An acceptor in a spherical valence band

The Luttinger parameters are γ₁ = 1 and γ₂ = γ₃ = 0.35. With spin-3/2 matrices J, in effective atomic units, H = 0.9375p² − 0.35(p·J)² − 1/r. Enclose E, the lowest level with total angular momentum F = 3/2 and even parity, in the 3D continuum.

Bounds are rounded outwards (lower ones down, upper ones up), and each ε up to which W ≥ 0 is proved is rounded down. Gaps and percentages come from the printed numbers.

The bands' inverse masses are 0.3 and 1.7. The kinetic energy is ½p·Gp for a 12×12 matrix G, whose symmetric choice has eigenvalues −0.4 (×4), 1.35 (×6) and 2.75 (×2). The momenta commute, so 0.7iε_abc J_c can be added to G_ab for free, which makes them 0.3 (×10) and 4.5 (×2).

The kinetic energy is at least 0.15p², and the sector's lowest Coulomb level has n = 1, so E ≥ −1/(2·0.3·1²) ≥ −1.6667. From above, the trial function e^(−λr) with nℓ = 1s has ⟨H⟩ = 0.5λ² − λ, and λ = 1 gives E ≤ −0.5.

To prove E ≥ ε, show that H − ε has no negative eigenvalue. For a share t of the kinetic energy, write H − ε = [t(p² + λ²)/2 − 1/r] + W. The bracket is diagonal in the Sturmians, which are Coulomb functions with the common exponent λ and ⟨1/r⟩ = 1. Its entries are tλn − 1, with n = radial nodes + ℓ + 1, so only the first few are negative. W is a sum of squares ‖Xψ‖². Projecting each Xψ on a few Sturmians can only lower it, and leaves a finite matrix (Bazley–Fox).

Take t = 0.29, λ = 2.6 and ε = −0.9803, so that W = ½p·(G − 0.29)p + 0.0001. Drop the last term, which is positive. Let c₁ to c₁₀ be ψ's coefficients on (nℓ) = 1s, 2s, 3s, 3d, 4s, 4d, 5s, 5d, 6s, 6d. The bracket is nonnegative on all others, and on these it gives
  −0.246c₁² + 0.508c₂² + 1.262c₃² + 1.262c₄² + 2.016c₅² + 2.016c₆² + 2.77c₇² + 2.77c₈² + 3.524c₉² + 3.524c₁₀².
Projected on n ≤ 5, the term in p·(G − t)p adds
  0.8966(c₁ + (31√2/68)c₂ − (3√3/34)c₃ + 1.668c₄ − (4/17)c₅ + 0.9078c₆ − (5√5/34)c₇ + 0.6065c₈ − (5√6/68)c₉ + 0.2971c₁₀)²
  + 1.262(c₂ + (25√6/93)c₃ − 0.2053c₄ − (8√2/31)c₅ + 1.408c₆ − (5√10/31)c₇ + 0.9408c₈ − (5√3/31)c₉ + 0.4609c₁₀)²
  + 1.489(c₃ − (7√10/71)c₄ + (3√3/10)c₅ − 0.2291c₆ − (√15/5)c₇ + (7√210/71)c₈ − (3√2/10)c₉ + 0.6999c₁₀)²
  + 0.07680(c₄ + 0.3841c₆ − 0.06464c₈ − 0.03167c₁₀)²
  + 1.385(c₅ − (14√5/71)c₆ − (√6/3)c₉ + 1.347c₁₀)²
  + 0.08501(c₆ + 0.3999c₈ − 0.08245c₁₀)²
  + 0.07725(c₈ + (√6/4)c₁₀)²
  + 0.04504(c₁₀)².
The sum has the diagonal 0.651, 2.14, 3.32, 4.03, 4.02, 5.70, 4.09, 7.35, 4.84, 7.19. Eliminating c₁₀ down to c₁ gives the pivots 7.19, 4.18, 6.55, 3.25, 5.21, 2.81, 3.78, 1.89, 1.01, 0.024. With no negative pivots, E ≥ −0.9803.

Now every square is projected on n ≤ N + 1. The upper bound is Rayleigh–Ritz's on n ≤ N, with its own λ, and both are checked in interval arithmetic.
N | functions | λ | t | lower | upper | gap/binding | seconds, given λ
1 | 1 | 2.6 | 0.292 | −0.993 | −0.50 | 0.53 | 0.1
2 | 2 | 2.5 | 0.298 | −0.980 | −0.50 | 0.52 | 0.1
3 | 4 | 2.5 | 0.298 | −0.943 | −0.900 | 0.046 | 0.1
5 | 8 | 2.5 | 0.298 | −0.9342 | −0.9233 | 0.012 | 0.2
7 | 12 | 2.5 | 0.297 | −0.9313 | −0.9267 | 0.0050 | 0.2
10 | 18 | 2.5 | 0.29 | −0.9298 | −0.92802 | 0.0019 | 0.1
14 | 26 | 2.5 | 0.29 | −0.92903 | −0.92837 | 7.1e-4 | 0.2
20 | 38 | 2.5 | 0.29 | −0.92870 | −0.928462 | 2.6e-4 | 0.2
28 | 54 | 2.5 | 0.29 | −0.928564 | −0.9284768 | 9.4e-5 | 0.2
40 | 78 | 2.5 | 0.29 | −0.928512 | −0.9284805 | 3.4e-5 | 0.4
56 | 110 | 2.5 | 0.29 | −0.928493 | −0.9284810 | 1.3e-5 | 0.3
80 | 158 | 2.5 | 0.29 | −0.9284852 | −0.9284811 | 4.4e-6 | 0.7
The binding energy obeys 0.9284811 ≤ −E ≤ 0.9284852, and relative gaps use its lower end. The earlier lower bounds fall short of the best upper one by 80% (heaviest mass) and 5.6% (the worked projection).

At N = 56 and λ = 2.5, a small t leaves more Sturmians with tλn < 1, and a large t makes W ≥ 0 fail sooner:
t | 1/(tλ) | W ≥ 0 is proved up to ε = | lower
0.03 | 13.3 | −0.0938 | −0.92885
0.07 | 5.71 | −0.2188 | −0.92860
0.2 | 2.00 | −0.6250 | −0.928510
0.29 | 1.38 | −0.9063 | −0.928493

The best Ritz function's moments (uncertified), with the first trial's in brackets, are ⟨1/r⟩ ≈ 1.86 (1.00), ⟨r⟩ ≈ 0.874 (1.50) and ⟨p²⟩ ≈ 5.20 (1.00). The weights of ℓ = 0 and 2 are 0.7769 and 0.2231.

Other levels, bounded the same way:
sector | level | lower | upper | level − E ≥ | ≤
F = 3/2, odd | 1 | −0.38364 | −0.38360 | 0.54484 | 0.54489
F = 5/2, odd | 1 | −0.23028 | −0.23027 | 0.69820 | 0.69822
F = 5/2, even | 1 | −0.16760 | −0.16758 | 0.76088 | 0.76091

Varying a factor on γ₂ and γ₃:
factor | binding at least | at most
0.3 | 0.52071 | 0.52073
0.6 | 0.59601 | 0.59603
0.9 | 0.79400 | 0.79404
1 | 0.92848 | 0.92849